Which solvable potential comes closest to the cubic soft-core Coulomb potential?

In the continuum in three dimensions, H = −½∇² + V(r) in atomic units, with V(r) = −1/(r³ + 8000)^(1/3). With n radial nodes, bound the levels (n = 1, ℓ = 2), (n = 2, ℓ = 1), (n = 0, ℓ = 4) and (n = 3, ℓ = 0) by pointwise comparison with solvable potentials. Errors, in brackets, are relative to the binding energy.

Bounds are rounded outwards (lower ones down, upper ones up). Errors and the gap come from the printed numbers.

Let U be V plus the centrifugal term. If U − W ≥ c everywhere, min–max puts each level above c plus W's level, and U − W ≤ c puts it below. Each c is proved in interval arithmetic, for rounded parameters. Only some of the forms tried are listed. On each side the last is the best, leaving aside any that barely improves on a simpler one. Errors are measured from the middle of the node count's interval.

For n = 1, ℓ = 2, U = −1/(r³ + 8000)^(1/3) + 3/r², and a validated node count gives −0.018056 < E < −0.018055.
- The Coulomb form, W = ½[s(s − 1)/r² − b/r], has the level ½[−b²/(2n + 2s)²]. With s = 3 and b = 1.23: W = 3/r² − 0.615/r and U − W ≥ −0.01029, tightest at r ≈ 26. Adding ½[−(1.23/8)²] ≈ −0.01182 gives E ≥ −0.0222 (23%).
- The Pöschl–Teller form, W = ½[α²s(s − 1)/sinh²(αr) − α²b(b + 1) sech²(αr)], has the level ½[−α²(b − s − 2n)²] if b > s + 2n. With α = 0.033, s = 3 and b = 7.79: W = 0.003267/sinh²(0.033r) − 0.03728414745 sech²(0.033r) and U − W ≥ −0.013979, tightest at r ≈ 16 and 42. Adding ½[−(0.033·2.79)²] ≈ −0.004238 gives E ≥ −0.01822 (0.91%).
- From below, the search found no gain from moving s away from 3 in the Coulomb form.
- Pöschl–Teller, with α = 0.021, s = 3 and b = 13.6: W = 0.001323/sinh²(0.021r) − 0.04378248 sech²(0.021r) and U − W ≤ 0.00009, tightest at r ≈ 33 and ∞. Adding ½[−(0.021·8.6)²] ≈ −0.01631 gives E ≤ −0.0162 (10%).
- Kratzer, with s = 5.3 and b = 2.51: W = 11.395/r² − 1.255/r and U − W ≤ 0.002158, tightest at r ≈ 18 and 51. Adding ½[−(2.51/12.6)²] ≈ −0.019842 gives E ≤ −0.01768 (2.1%).
- The trigonometric Rosen–Morse form, W = ½[s(s − 1)α²/sin²(αr) − bα cot(αr)], has the level ½[−b²/(2n + 2s)² + α²(n + s)²] inside a wall at π/α. With α = 0.015, s = 4.79 and b = 2: W = 0.00204233625/sin²(0.015r) − 0.015 cot(0.015r) and U − W ≤ −0.006613, tightest at r ≈ 15 and 44. Adding ½[0.08685² − (2/11.58)²] ≈ −0.011143 gives E ≤ −0.01775 (1.7%).
The gap is 2.6%. This is how far the two best curves lie from U:
r | 11 | 18 | 39 | 50 | 62
probability inside r | 2% | 15% | 49% | 85% | 98%
Pöschl–Teller, below | 0.000313 | 0.000038 | 0.000017 | 0.000185 | 0.000991
trigonometric Rosen–Morse, above | 0.001712 | 0.000294 | 0.000048 | 0.000072 | 0.000551

For n = 2, ℓ = 1, U = −1/(r³ + 8000)^(1/3) + 1/r², and a validated node count gives −0.015623 < E < −0.015622.
- Coulomb, with s = 2 and b = 1.22: W = 1/r² − 0.61/r and U − W ≥ −0.01048, tightest at r ≈ 26. Adding ½[−(1.22/8)²] ≈ −0.01163 gives E ≥ −0.0222 (42%).
- Pöschl–Teller, with α = 0.03, s = 2 and b = 8.8: W = 0.0009/sinh²(0.03r) − 0.038808 sech²(0.03r) and U − W ≥ −0.012399, tightest at r ≈ 12 and 53. Adding ½[−(0.03·2.8)²] ≈ −0.003528 gives E ≥ −0.01593 (2.0%).
- Pöschl–Teller, with α = 0.019, s = 2 and b = 14.5: W = 0.000361/sinh²(0.019r) − 0.040567375 sech²(0.019r) and U − W ≤ 0.00003, tightest at r ≈ 37 and ∞. Adding ½[−(0.019·8.5)²] ≈ −0.01304 gives E ≤ −0.0130 (17%).
- Kratzer, with s = 4.69 and b = 2.39: W = 8.65305/r² − 1.195/r and U − W ≤ 0.00134, tightest at r ≈ 16 and 66. Adding ½[−(2.39/13.38)²] ≈ −0.01595 gives E ≤ −0.0146 (6.5%).
- Trigonometric Rosen–Morse, with α = 0.015, s = 3.93 and b = 1.76: W = 0.00129542625/sin²(0.015r) − 0.0132 cot(0.015r) and U − W ≤ −0.007775, tightest at r ≈ 12 and 55. Adding ½[0.08895² − (1.76/11.86)²] ≈ −0.0070549 gives E ≤ −0.01482 (5.1%).

For n = 0, ℓ = 4, U = −1/(r³ + 8000)^(1/3) + 10/r², and a validated node count gives −0.0161206 < E < −0.0161205.
- Coulomb, with s = 5 and b = 1.53: W = 10/r² − 0.765/r and U − W ≥ −0.005158, tightest at r ≈ 33. Adding ½[−(1.53/10)²] ≈ −0.011705 gives E ≥ −0.01687 (4.6%).
- Pöschl–Teller, with α = 0.03, s = 4.63 and b = 7.76: W = 0.007563105/sinh²(0.03r) − 0.03058992 sech²(0.03r) and U − W ≥ −0.0117885, tightest at r ≈ 25 and 44. Adding ½[−(0.03·3.13)²] ≈ −0.0044086 gives E ≥ −0.016198 (0.48%).
- The oscillator form, W = ½[s(s − 1)/r² + b²r²], has the level ½[b(4n + 2s + 1)]. With s = 5 and b = 0.00405: W = 10/r² + 0.00000820125r² and U − W ≤ −0.03696, tightest at r ≈ 37. Adding ½[0.00405·11] ≈ 0.02228 gives E ≤ −0.0146 (9.4%).
- Kratzer, with s = 6.73 and b = 2.64: W = 19.28145/r² − 1.32/r and U − W ≤ 0.0031619, tightest at r ≈ 39. Adding ½[−(2.64/13.46)²] ≈ −0.0192348 gives E ≤ −0.016072 (0.30%).

For n = 3, ℓ = 0, U = −1/(r³ + 8000)^(1/3), and a validated node count gives −0.013471 < E < −0.013470.
- Coulomb, with s = 1 and b = 1.23: W = −0.615/r and U − W ≥ −0.01029, tightest at r ≈ 26. Adding ½[−(1.23/8)²] ≈ −0.01182 gives E ≥ −0.0222 (65%).
- Pöschl–Teller, with α = 0.028, s = 1 and b = 9.58: W = −0.0397317088 sech²(0.028r) and U − W ≥ −0.011313, tightest at r ≈ 11 and 61. Adding ½[−(0.028·2.58)²] ≈ −0.002609 gives E ≥ −0.01393 (3.4%).
- Oscillator, with s = 1 and b = 0.00213: W = 0.00000226845r² and U − W ≤ −0.02463, tightest at r ≈ 59. Adding ½[0.00213·15] ≈ 0.01598 gives E ≤ −0.0086 (36%).
- Pöschl–Teller, with α = 0.017, s = 1 and b = 15.5: W = −0.036955875 sech²(0.017r) and U − W ≤ 0.00006, tightest at r ≈ 43 and ∞. Adding ½[−(0.017·8.5)²] ≈ −0.01044 gives E ≤ −0.0103 (24%).
- Kratzer, with s = 4.31 and b = 2.31: W = 7.13305/r² − 1.155/r and U − W ≤ 0.00089, tightest at r ≈ 15 and 82. Adding ½[−(2.31/14.62)²] ≈ −0.01248 gives E ≤ −0.0115 (15%).

By these comparisons, the step from (n = 1, ℓ = 2) up to (n = 0, ℓ = 4) is between 0.00155 and 0.00215, which proves their order.